Blume–Capel model on the rectangular lattice, with J₁, J₂, J₃, J₄, J₅ and D

The infinite rectangular lattice consists of the integer points (x, y), with metric R² = x² + 2y². Each site has a spin S = 0 or ±1, and H = Σ J SᵢSⱼ + Σ D Sᵢ², counting each pair once, with couplings labelled by symmetry class.

class | R² | example | pairs per site
1 | 1 | (0,0) to (1,0) | 1
2 | 2 | (0,0) to (0,1) | 1
3 | 3 | (0,0) to (1,1) | 2
4 | 4 | (0,0) to (2,0) | 1
5 | 6 | (0,0) to (2,1) | 2

Bound the ground-state energy per site, E₀, for (J₁, J₂, J₃, J₄, J₅, D) = (−6, 4, 2, 2, −1, 9), (6, 3, −1, 2, −1, 5), (−6, −6, −6, 3, 6, 19), (4, −1, 1, 1, 1, 3), (5, −2, −2, 1, 1, 1), (4, 3, 4, 3, −3, 10) and (3, −1, 1, 1, 1, 1).

With spatial averages Q = ⟨S²⟩ and C = ⟨SᵢSⱼ⟩, the energy per site is E = J₁C₁ + J₂C₂ + 2J₃C₃ + J₄C₄ + 2J₅C₅ + DQ. An inequality that holds in every state of a small cluster can be averaged over all the cluster's symmetry images. That makes it a linear constraint on these moments in any configuration, periodic or not. Below, a, b, c, … are the values on a cluster's sites, in order, and brackets give the classes of their pairs. Each step adds a constraint that the last optimum violates, and minimizes E again. The steps were picked from a wider search, with the final certificate known.

For (−6, 4, 2, 2, −1, 9), E = 9Q − 6C₁ + 4C₂ + 4C₃ + 2C₄ − 2C₅. Term by term, E ≥ −18 at the moments (Q, C₁, C₂, C₃, C₄, C₅) = (0, 1, −1, −1, −1, 1).
On the pair a (0,0), b (1,0) [in class 1], the integer N = a−b has ⟨N⟩ = 0 and ⟨N²⟩ = 2Q − 2C₁, so N(N−1) ≥ 0 gives L₁ = Q − C₁ ≥ 0. It was −1 at the last optimum; now linear programming gives E ≥ −12 at (0, 0, −1, −1, −1, 1).
On (0,0), (2,1) [in class 5], (a−b)(a−b−1) ≥ 0 gives L₂ = Q − C₅ ≥ 0. It was −1; now E ≥ −10 at (0, 0, −1, −1, −1, 0).
On (0,0), (0,1) [in class 2], a² + b² + 2ab ≥ 0 in all 3² states, so L₃ = Q + C₂ ≥ 0. It was −1; now E ≥ −9 at (1, 1, −1, −1, −1, 1).
On the straight row a (0,0), b (1,0), c (2,0) [ab, bc in class 1; ac in 4], (2b−a−c)(2b−a−c−1) ≥ 0 gives L₄ = 3Q − 4C₁ + C₄ ≥ 0. It was −2; now E ≥ −6 at (1, 1/2, −1, −1, −1, 1).
On (0,0), (1,0), (2,1) [ab in 1; bc in 3; ac in 5], (b+c−2a)(b+c−2a−1) ≥ 0 gives L₅ = 3Q − 2C₁ + C₃ − 2C₅ ≥ 0. It was −1; now E ≥ −5 at (1, 1/2, −1, −1, −1, 1/2).
On (0,0), (2,0), (1,1) [ac, bc in 3; ab in 4], a² + b² + 2ab + ac + bc ≥ 0 in all 3³ states, so L₆ = Q + C₃ + C₄ ≥ 0. It was −1; now E ≥ −4 at (1, 3/4, −1, −1, 0, 1/4).
On the sites of L₅, a² + b² − 2ab − ac + bc ≥ 0 in all 3³ states, so L₇ = 2Q − 2C₁ + C₃ − C₅ ≥ 0. It was −3/4; now E ≥ −5/2 at (1, 3/4, −1, −1, 0, −1/2).
On (0,0), (2,0), (0,1) [ac in 2; ab in 4; bc in 5], a² + c² + ab + 2ac + bc ≥ 0 in all 3³ states, so L₈ = 2Q + 2C₂ + C₄ + C₅ ≥ 0. It was −1/2; now E ≥ −2 at (1, 1/2, −1, −1, 0, 0).
On the sites of L₅, −ab − ac + bc ≥ −1 in all 3³ states, so L₉ = 1 − C₁ + C₃ − C₅ ≥ 0. It was −1/2; now E ≥ −4/3 at (2/3, 1/3, −2/3, −1, 1/3, −1/3).
The certificate is E + 4/3 = (2/3)L₃ + (1/3)L₆ + (7/3)L₇ + (5/3)L₈ + (4/3)L₉, in which no term is negative. From above, a search of periodic cells suggests S = −1 where x + 3y ≡ 0, 1 mod 6; S = +1 for 3, 4; otherwise S = 0 (6-site cell). Per cell SᵢSⱼ sums to 2 over 6, −4 over 6, −4 over 12, −2 over 6 and 4 over 12 pairs, and the moments are (2/3, 1/3, −2/3, −1/3, −1/3, 1/3), so E₀ = −4/3.
Relative to the ordering energy (a uniformly random configuration’s energy minus this one’s), 6 + 4/3 = 22/3, the gap went 227%, 145%, 118%, 105%, 64%, 50%, 36%, 16%, 9.1%, 0, and dropping one constraint reopens it to 4.5% (L₃), 4.5% (L₆), 16% (L₇), 11% (L₈) or 9.1% (L₉). The simpler choice of S = −1 where y ≡ 0 mod 2; otherwise S = +1 (2-site cell) has moments (1, 1, −1, −1, 1, −1), so the certificate's nonzero term is L₆ = 1, and it lies (1/3)·1 = 1/3 above the lower bound.

For (6, 3, −1, 2, −1, 5), E = 5Q + 6C₁ + 3C₂ − 2C₃ + 2C₄ − 2C₅. With L₁ to L₉, E ≥ −10 at (1, −1, −1, 1, −1, 1).
On the sites of L₅, (a+b−2c)(a+b−2c−1) ≥ 0 gives L₁₀ = 3Q + C₁ − 2C₃ − 2C₅ ≥ 0. It was −2; now E ≥ −8 at (1, −1, −1, 0, −1, 1).
On the sites of L₄, ab + ac + bc ≥ −1 in all 3³ states, so L₁₁ = 1 + 2C₁ + C₄ ≥ 0. It was −2; now E ≥ −4 at (1, −1, −1, 1, 1, 0).
On the sites of L₈, a² + c² − ab + 2ac − bc ≥ 0 in all 3³ states, so L₁₂ = 2Q + 2C₂ − C₄ − C₅ ≥ 0. It was −1; now E ≥ −10/3 at (1/3, −1, −1/3, 1, 1, −1).
On (0,0), (1,1) [in class 3], (a−b)(a−b−1) ≥ 0 gives L₁₃ = Q − C₃ ≥ 0. It was −2/3, but (1, −1/3, −1, 1, −1/3, 1/3) still reaches −10/3.
On the sites of L₅, b² + c² + ab − ac − 2bc ≥ 0 in all 3³ states, so L₁₄ = 2Q + C₁ − 2C₃ − C₅ ≥ 0. It was −2/3; now E ≥ −3 at (1, 0, −1, 1/2, −1, 1).
On the sites of L₆, a² + b² + 2ab − ac − bc ≥ 0 in all 3³ states, so L₁₅ = Q − C₃ + C₄ ≥ 0. It was −1/2; now E ≥ −8/3 at (1/3, −1/3, −1/3, 0, −1/3, 1/3).
The certificate is E + 8/3 = (1/12)L₈ + (8/3)L₁₁ + (17/12)L₁₂ + (2/3)L₁₄ + (2/3)L₁₅. Take S = −1 where 2x + 3y ≡ 0, 1 mod 6; S = +1 for 3, 4; otherwise S = 0 (6-site cell). Per cell SᵢSⱼ sums to −2 over 6, −4 over 6, 4 over 12, −2 over 6 and 4 over 12 pairs, and the moments are (2/3, −1/3, −2/3, 1/3, −1/3, 1/3), so E₀ = −8/3.
Relative to the ordering energy, 10/3 + 8/3 = 6, the gap went 122%, 89%, 22%, 11%, 11%, 5.6%, 0, and dropping one constraint reopens it to 89% (L₁₁), 22% (L₁₂), 7.6% (L₁₄) or 5.6% (L₁₅). Dropping just L₈ costs nothing. The simpler choice of S = −1 where x + y ≡ 0 mod 2; otherwise S = +1 (2-site cell) has moments (1, −1, −1, 1, 1, −1), so the certificate's nonzero term is L₁₅ = 1, and it lies (2/3)·1 = 2/3 above the lower bound.

For (−6, −6, −6, 3, 6, 19), E = 19Q − 6C₁ − 6C₂ − 12C₃ + 3C₄ + 12C₅. With L₁ to L₁₅, E ≥ −18 at (0, 0, 1, 0, 0, −1).
On the sites of L₃, (a−b)(a−b−1) ≥ 0 gives L₁₆ = Q − C₂ ≥ 0. It was −1; now E ≥ −31/2 at (1, 3/4, 1, 1, 0, −1).
On the sites of L₅, a² + c² − ab + 2ac − bc ≥ 0 in all 3³ states, so L₁₇ = 2Q − C₁ − C₃ + 2C₅ ≥ 0. It was −7/4; now E ≥ −5 at (1, 3/4, 1, 1, 0, −1/8).
On the sites of L₆, ab − ac − bc ≥ −1 in all 3³ states, so L₁₈ = 1 − 2C₃ + C₄ ≥ 0. It was −1; now E ≥ −5/2 at (1/2, 3/8, 1/2, 1/2, 0, −1/16).
On the sites of L₆, a² + b² + 2c² + 2ab − 3ac − 3bc ≥ 0 in all 3³ states, so L₁₉ = 2Q − 3C₃ + C₄ ≥ 0. It was −1/2; now E ≥ −7/3 at (2/3, 5/12, 2/3, 1/3, −1/3, −7/24).
The certificate is E + 7/3 = (1/3)L₁₅ + 6L₁₆ + 6L₁₇ + (7/3)L₁₈ + (1/3)L₁₉. Take S = −1 where x ≡ 0, 1 mod 6; S = +1 for 3, 4; otherwise S = 0 (6-site cell). Per cell SᵢSⱼ sums to 2 over 6, 4 over 6, 4 over 12, −2 over 6 and −4 over 12 pairs, and the moments are (2/3, 1/3, 2/3, 1/3, −1/3, −1/3), so E₀ = −7/3.
Relative to the ordering energy, 38/3 + 7/3 = 15, the gap went 104%, 88%, 18%, 1.1%, 0, and dropping one constraint reopens it to 0.63% (L₁₅), 24% (L₁₆), 78% (L₁₇), 7.8% (L₁₈) or 1.1% (L₁₉). The simpler choice of S = −1 where x ≡ 0, 1 mod 4; otherwise S = +1 (4-site cell) has moments (1, 0, 1, 0, −1, −1), so the certificate's nonzero term is L₁₉ = 1, and it lies (1/3)·1 = 1/3 above the lower bound.

For (4, −1, 1, 1, 1, 3), E = 3Q + 4C₁ − C₂ + 2C₃ + C₄ + 2C₅. With L₁ to L₁₉, E ≥ −7 at (0, −1, 0, −1, 1, −1).
On the sites of L₂, a² + b² + 2ab ≥ 0 in all 3² states, so L₂₀ = Q + C₅ ≥ 0. It was −1; now E ≥ −5 at (1/5, −1, 1/5, −1, 1, −1/5).
On the sites of L₅, a² + b² + 2ab + ac + bc ≥ 0 in all 3³ states, so L₂₁ = 2Q + 2C₁ + C₃ + C₅ ≥ 0. It was −14/5; now E ≥ −5/2 at (1, −1/4, 1, −1/2, −1/2, −1).
On the sites of L₅, ab + ac + bc ≥ −1 in all 3³ states, so L₂₂ = 1 + C₁ + C₃ + C₅ ≥ 0. It was −3/4; now E ≥ −7/4 at (5/8, −1/4, 5/8, −1/8, −1/2, −5/8).
On the sites of L₄, a² + c² + ab + 2ac + bc ≥ 0 in all 3³ states, so L₂₃ = Q + C₁ + C₄ ≥ 0. It was −1/8; now E ≥ −5/3 at (2/3, −1/3, 2/3, −1/3, −1/3, −1/3).
The certificate is E + 5/3 = (1/3)L₁₁ + L₁₆ + (2/3)L₂₁ + (4/3)L₂₂ + (2/3)L₂₃. Take S = −1 where x ≡ 0 mod 3; S = +1 for 2; otherwise S = 0 (3-site cell). Per cell SᵢSⱼ sums to −1 over 3, 2 over 3, −2 over 6, −1 over 3 and −2 over 6 pairs, which matches the optimum, so E₀ = −5/3.
Relative to the ordering energy, 2 + 5/3 = 11/3, the gap went 145%, 91%, 23%, 2.3%, 0, and dropping one constraint reopens it to 9.1% (L₁₁), 9.1% (L₁₆), 26% (L₂₁), 23% (L₂₂) or 2.3% (L₂₃). For general couplings the multipliers are 2J₃ − 2J₅ on L₆, (2J₁ − J₂ + 4J₃ − J₄ − 8J₅ − D)/3 on L₁₁, −J₂ on L₁₆, (J₁ + J₂ + 2J₃ − 2J₄ − 4J₅ + D)/3 on L₂₁, (2J₄ + 10J₅ − J₁ − J₂ − 2J₃ − D)/3 on L₂₂ and (J₂ + 4J₄ + 14J₅ + D − 2J₁ − 10J₃)/3 on L₂₃. Varying J₅ alone, the proof holds for 6/7 ≤ J₅ ≤ 1.

For (5, −2, −2, 1, 1, 1), E = Q + 5C₁ − 2C₂ − 4C₃ + C₄ + 2C₅. With L₁ to L₂₃, E ≥ −11 at (1, −1, 1, 1, 1, −1).
On (0,0), (1,0), (0,1) [ab in 1; ac in 2; bc in 3], (a+b−2c)(a+b−2c−1) ≥ 0 gives L₂₄ = 3Q + C₁ − 2C₂ − 2C₃ ≥ 0. It was −2; now E ≥ −9 at (1, −1, 0, 1, 1, −1).
On the sites of L₂₄, ab − ac − bc ≥ −1 in all 3³ states, so L₂₅ = 1 + C₁ − C₂ − C₃ ≥ 0. It was −1; now E ≥ −7 at (1, −1, −1, 1, 1, −1).
The certificate is E + 7 = L₃ + L₁₁ + 3L₂₅ + (1 − C₃) + 2(1 + C₅). Take S = −1 where x + y ≡ 0 mod 2; otherwise S = +1 (2-site cell). Per cell SᵢSⱼ sums to −2 over 2, −2 over 2, 4 over 4, 2 over 2 and −4 over 4 pairs, which matches the optimum, so E₀ = −7.
Relative to the ordering energy, 2/3 + 7 = 23/3, the gap went 52%, 26%, 0, and dropping one constraint reopens it to 26% (L₂₅). Dropping just L₃ or L₁₁ costs nothing. For general couplings the multipliers are D on L₃, (J₁ + J₂ − D)/2 on L₁₁, (2J₄ + D − J₁ − J₂)/2 on L₁₈, D − J₂ on L₂₅, J₁ + 2J₂ − 2J₃ − 2J₄ − 2D on (1 − C₃) and 2J₅ on (1 + C₅). Varying J₂ alone, the proof holds for −5/2 ≤ J₂ ≤ −2.

For (4, 3, 4, 3, −3, 10), E = 10Q + 4C₁ + 3C₂ + 8C₃ + 3C₄ − 6C₅. With L₁ to L₂₅, E ≥ −139/20 at (7/10, −3/5, −1/4, −9/10, 1/5, 7/10).
On the sites of L₆, ab + ac + bc ≥ −1 in all 3³ states, so L₂₆ = 1 + 2C₃ + C₄ ≥ 0. It was −3/5; now E ≥ −5 at (1, −1, 0, −1, 1, 1).
On the sites of L₂₄, ab + ac + bc ≥ −1 in all 3³ states, so L₂₇ = 1 + C₁ + C₂ + C₃ ≥ 0. It was −1; now E ≥ −41/10 at (2/5, −3/10, −1/10, −3/5, 1/5, 2/5).
On the sites of L₂₄, a² + c² + ab + 2ac + bc ≥ 0 in all 3³ states, so L₂₈ = 2Q + C₁ + 2C₂ + C₃ ≥ 0. It was −3/10; now E ≥ −4 at (1/2, −1/2, 0, −1/2, 0, 1/2).
On the sites of L₆, a² + b² + 2c² + 2ab + 3ac + 3bc ≥ 0 in all 3³ states, so L₂₉ = 2Q + 3C₃ + C₄ ≥ 0. It was −1/2; now E ≥ −10/3 at (2/3, −1/3, −1/3, −1/3, −1/3, 2/3).
On the rectangle a (0,0), b (1,0), c (0,1), d (1,1), add these lines, whose means follow the arrows:
  a² + b² + c² + d² → 4Q
  2(ab + cd) → 4C₁
  2(ac + bd) → 4C₂
  2(ad + bc) → 4C₃
Over 3⁴ states the least sum is 0, so L₃₀ = Q + C₁ + C₂ + C₃ ≥ 0. It was −1/3; now E ≥ −7/3 at (2/3, −1/3, 0, −1/3, −1/3, 2/3).
On the sites of L₈, b² + c² + ab − ac − 2bc ≥ 0 in all 3³ states, so L₃₁ = 2Q − C₂ + C₄ − 2C₅ ≥ 0. It was −1/3; now E ≥ −2 at (2/3, 0, −1/3, −1/3, −1/3, 2/3).
The certificate is E + 2 = 4L₂ + 2L₂₆ + 4L₃₀ + L₃₁. Take S = −1 where x ≡ 0 mod 2; otherwise S = +1 (2-site cell). Per cell SᵢSⱼ sums to −2 over 2, 2 over 2, −4 over 4, 2 over 2 and 4 over 4 pairs, and the moments are (1, −1, 1, −1, 1, 1), so E₀ = −2.
Relative to the ordering energy, 20/3 + 2 = 26/3, the gap went 57%, 35%, 24%, 23%, 15%, 3.8%, 0, and dropping one constraint reopens it to 3.1% (L₂₆), 15% (L₃₀) or 3.8% (L₃₁). Dropping just L₂ costs nothing. The simpler choice of S = 0 everywhere has moments (0, 0, 0, 0, 0, 0), so the certificate's nonzero term is L₂₆ = 1, and it lies 2·1 = 2 above the lower bound.

For (3, −1, 1, 1, 1, 1), E = Q + 3C₁ − C₂ + 2C₃ + C₄ + 2C₅. With L₁ to L₃₁, E ≥ −3 at (1, 0, 1, 0, −1, −1).
The certificate is E + 3 = (1/3)L₆ + (2/3)L₁₁ + (2/3)L₁₆ + (5/3)L₂₂ + (1/3)(1 − C₂) + (1/3)(1 + C₅). Take S = −1 where x ≡ 0, 1 mod 4; otherwise S = +1 (4-site cell). Per cell SᵢSⱼ sums to 0 over 4, 4 over 4, 0 over 8, −4 over 4 and −8 over 8 pairs, which matches the optimum, so E₀ = −3.
Relative to the ordering energy, 2/3 + 3 = 11/3, dropping one constraint reopens the gap to 27% (L₂₂). Dropping just L₆, L₁₁ or L₁₆ costs nothing. As C₃ = (1/3)L₆ − (1/3)L₁₁ − (1/3)L₁₆ + (2/3)L₂₂ + (1/3)(1 − C₂) − (2/3)(1 + C₅), any configuration within ε of E₀ has −2ε ≤ C₃ ≤ ε.

The searches whose results were kept took 0.3 s.